Casimir bounds for V₁₁ as an 11-site fragment of the face-centred cubic lattice

All 11 sites are V⁴⁺ (s = 1/2). H = Σ J Sᵢ·Sⱼ over 19 bonds (model values, cm⁻¹):
J = 60 on 1–4, 1–6, 2–4, 2–5, 2–6, 2–7, 2–8, 3–5, 3–7, 4–6, 4–8, 5–7, 5–8, 6–8, 6–10, 7–8, 7–11, 9–10, 9–11
Bound E₀, the lowest of its 2048 energies, by splitting H into solvable pieces.

Bounds are rounded outwards (lower ones down, upper ones up). Gaps, the slack and its shares come from the printed numbers.

If H is a sum of pieces, E₀ is at least the sum of their lowest eigenvalues. S(A) sums the spins on the sites A, so S(A)² = Σ s(s+1) + 2Σ Sᵢ·Sⱼ. Two such spins of sizes a and b, coupled to c (written a ⊗ b → c), have S(A)·S(B) = [c(c+1) − a(a+1) − b(b+1)]/2. Images are under the 4 symmetries generated by (1 3)(4 5)(6 7)(10 11) and (2 8).

Minimizing each bond, E₀ ≥ −19×60×(1/2)×(1/2 + 1) = −855. That would need S₂·S(4…8) = −5×0.75 = −3.75, below its minimum −1.75.

A star is a site with some of its neighbours. A linear program shares the couplings among stars:
  30 S₂·S(4…8) ≥ −30×(1/2)×(5/2 + 1) = −52.5; likewise S₈·S(2,4,5,6,7)
  30 S₆·S(1,2,4,8,10) ≥ −30×(1/2)×(5/2 + 1) = −52.5; likewise S₇·S(2,3,5,8,11)
  30 S₄·S(1,2,6,8) ≥ −30×(1/2)×(2 + 1) = −45; likewise S₅·S(2,3,7,8)
  30 S₁·S(4,6) ≥ −30×(1/2)×(1 + 1) = −30; likewise S₃·S(5,7)
  30 S₉·S(10,11) ≥ −30×(1/2)×(1 + 1) = −30
  30 S₁₀·S(6,9) ≥ −30×(1/2)×(1 + 1) = −30; likewise S₁₁·S(7,9)
Pairs in several pieces get their full J: 2×30 = 60 on 1–4, 1–6, 2–4, 2–6, 2–8, 4–6, 6–10, 9–10 (and pairs equivalent by symmetry). So E₀ ≥ −2×52.5 − 2×52.5 − 2×45 − 2×30 − 30 − 2×30 = −450. No weights do better: ⟨Sᵢ·Sⱼ⟩ = −0.5 on 1–4, 1–6, 2–8, 3–5, 3–7, 6–10, 7–11, 9–10, 9–11; −0.375 on 2–4, 2–5, 4–8, 5–8; −0.25 on 2–6, 2–7, 4–6, 5–7, 6–8, 7–8 obeys all such inequalities at this energy. But it makes S(1,4,6)² = 2.25 + 2×(−2×0.5 − 0.25) = −0.25, below its minimum 0.75.

Adding triangles and tetrahedra:
  45 S₂·S(4,5,6,7) ≥ −45×(1/2)×(2 + 1) = −67.5; likewise S₈·S(4,5,6,7)
  30 S(1,4,6)² ≥ 30×(1/2)×(3/2) = 22.5; likewise S(3,5,7)²
  7.5 S(2,4,8)² ≥ 7.5×(1/2)×(3/2) = 5.625; likewise S(2,5,8)²
  7.5 S(2,6,8)² ≥ 7.5×(1/2)×(3/2) = 5.625; likewise S(2,7,8)²
  60 S₁₀·S(6,9) ≥ −60×(1/2)×(1 + 1) = −60; likewise S₁₁·S(7,9)
Pairs in several pieces get their full J: 45 + 15 = 60 on 2–4, 2–6; 4×15 = 60 on 2–8 (and pairs equivalent by symmetry). Subtract the squares' s(s+1) terms, 270×0.75 = 202.5. So E₀ ≥ −2×67.5 + 2×22.5 + 2×5.625 + 2×5.625 − 2×60 − 202.5 = −390. Bicliques such as S(2,8)·S(4,5,6,7) gain nothing.

S(A)², S(B)² and S(A)·S(B) commute, so mixed pieces are solvable too, bonded or not:
  52.5 S₆·S(1,2,4,8,10) + 7.5 S(1,2,4,8,10)² is least at 1/2 ⊗ 3/2 → 1: 52.5×(−1.25) + 7.5×3.75 = −37.5 [2 images]
  22.5 S₄·S(1,2,6,8) + 3.75 S(1,2,6,8)² is least at 1/2 ⊗ 1 → 1/2: 22.5×(−1) + 3.75×2 = −15 [2 images]
  22.5 S₄·S(1,2,8) + 3.75 S(1,2,8)² is least at 1/2 ⊗ 3/2 → 1: 22.5×(−1.25) + 3.75×3.75 = −14.0625 [2 images]
  −15 S₄·S(6,10) + 3.75 S(6,10)² is least at 1/2 ⊗ 1 → 3/2: −15×0.5 + 3.75×2 = 0 [2 images]
  60 S₉·S(10,11) ≥ −60×(1/2)×(1 + 1) = −60
  −30 S₁·S₂ ≥ −30×(1/2)×(1/2) = −7.5; likewise S₁·S₈, S₂·S₃ and S₃·S₈
  −15 S₁·S₁₀ ≥ −15×(1/2)×(1/2) = −3.75; likewise S₃·S₁₁
  −15 S₂·S₁₀ ≥ −15×(1/2)×(1/2) = −3.75; likewise S₂·S₁₁, S₈·S₁₀ and S₈·S₁₁
Pairs in several pieces get their full J: 15 + 2×7.5 − 30 = 0 on 1–2; 2×22.5 + 15 = 60 on 1–4, 2–4; 52.5 + 7.5 = 60 on 1–6, 2–6, 6–10; 15 − 15 = 0 on 1–10, 2–10, 4–10; 2×15 + 4×7.5 = 60 on 2–8; 52.5 + 22.5 − 15 = 60 on 4–6 (and pairs equivalent by symmetry). Subtract the squares' s(s+1) terms, 142.5×0.75 = 106.875. So E₀ ≥ −2×37.5 − 2×15 − 2×14.0625 − 60 − 4×7.5 − 2×3.75 − 4×3.75 − 106.875 = −352.5.

Any state's mean energy bounds E₀ from above. A collinear state with 4, 5, 6, 7, 9 down frustrates 2–8, 4–6, 5–7 and gives −16×15 + 3×15 = −195. In a coupled state Sᵢ acts as gᵢS(A) (projection theorem), with g = 1 at first. Joining A to B adds the energy K times the product S(A)·S(B), where K = Σ J gᵢgⱼ over the bonds between them:
  Align S(1,2,8) to 3/2: g = 1/3, inner bonds 60×0.25 = 15.
  Align S(5,7) to 1: g = 1/2, inner bonds 60×0.25 = 15.
  Align S(10,11) to 1: g = 1/2.
  S₉ with S(10,11), 1/2 ⊗ 1 → 1/2: product (0.75 − 0.75 − 2)/2 = −1, K = 2×60×(1/2) = 60, energy −60; g scales by (0.75 − 1)/0.75 = −1/3 and 4/3.
  S(1,2,8) with S₄, 3/2 ⊗ 1/2 → 1: product (2 − 3.75 − 0.75)/2 = −1.25, K = 3×60×(1/3) = 60, energy −75; g scales by (3.75 − 1.25)/2 = 5/4 and −1/4.
  S(1,2,4,8) with S(9,10,11), 1 ⊗ 1/2 → 3/2: product (3.75 − 2 − 0.75)/2 = 0.5, K = 0, energy 0; g scales by (2 + 0.5)/3.75 = 2/3 and 1/3.
  S(1,2,4,8,9,10,11) with S₆, 3/2 ⊗ 1/2 → 1: product (2 − 3.75 − 0.75)/2 = −1.25, K = 3×60×(5/18) + 60×(−1/6) + 60×(2/9) = 160/3, energy −200/3; g scales by (3.75 − 1.25)/2 = 5/4 and −1/4.
  S(1,2,4,6,8,9,10,11) with S₃, 1 ⊗ 1/2 → 3/2: product (3.75 − 2 − 0.75)/2 = 0.5, K = 0, energy 0; g scales by (2 + 0.5)/3.75 = 2/3 and 1/3.
  S(1,2,3,4,6,8,9,10,11) with S(5,7), 3/2 ⊗ 1 → 1/2: product (0.75 − 3.75 − 2)/2 = −2.5, K = 4×60×(25/108)×(1/2) + 2×60×(1/3)×(1/2) + 60×(5/27)×(1/2) = 160/3, energy −400/3.
So E₀ ≤ 2×15 − 60 − 75 − 200/3 − 400/3 = −305, with S = 1/2.

method | certified E₀ | relative gap to −325.79
19 bonds | ≥ −855.00 | 162%
+ 131 stars | ≥ −450.00 | 38%
+ 12 triangles and tetrahedra | ≥ −390.00 | 20%
+ 21 bicliques | ≥ −390.00 | 20%
19 pieces as above | ≥ −352.50 | 8.2%
best mixed pieces found on pairs, ≤ 6 connected sites, stars or bicliques (0.1 s) | ≥ −351.18 | 7.8%
SDP, ⟨O†O⟩ ≥ 0 for O linear in the spins (26 moments, <0.1 s) | ≥ −585.01 | 80%
SDP, O quadratic (392 moments, 0.2 s) | ≥ −327.80 | 0.62%
collinear | ≤ −195.00 | 40%
coupled | ≤ −305.00 | 6.4%
diagonalization (blocks ≤ 165, <0.1 s) | −325.80 to −325.79 | 0

Uncertified ⟨Sᵢ·Sⱼ⟩, averaged over images, in the ground state (coupled state in brackets): −0.483 (−0.417) on 1–4, −0.382 (−0.382) on 1–6, −0.360 (−0.353) on 2–4, −0.324 (−0.318) on 2–6, 0.250 (0.250) on 2–8, 0.220 (0.229) on 4–6, −0.356 (−0.255) on 6–10, −0.472 (−0.500) on 9–10. The last split's slack, −325.79 + 352.5 = 26.71, divides among its pieces by how far their means in that state (from unrounded correlations) exceed their minima:
piece | mean | minimum | share with images
−15 S₂·S₁₀ | −2.42 | −3.75 | 20%
52.5 S₆·S(1,2,4,8,10) + 7.5 S(1,2,4,8,10)² | −35.1 | −37.5 | 18%
60 S₉·S(10,11) | −56.6 | −60 | 13%
22.5 S₄·S(1,2,6,8) + 3.75 S(1,2,6,8)² | −13.35 | −15 | 12%
−30 S₁·S₂ | −6.72 | −7.5 | 12%
−15 S₄·S(6,10) + 3.75 S(6,10)² | 1.46 | 0 | 11%
−15 S₁·S₁₀ | −2.5 | −3.75 | 9%
22.5 S₄·S(1,2,8) + 3.75 S(1,2,8)² | −13.38 | −14.0625 | 5%

Diagonalization finds S = 1/2 for the ground state. It puts other total spins, led by 3/2, above −273.04, so at least 52.75 cm⁻¹ higher.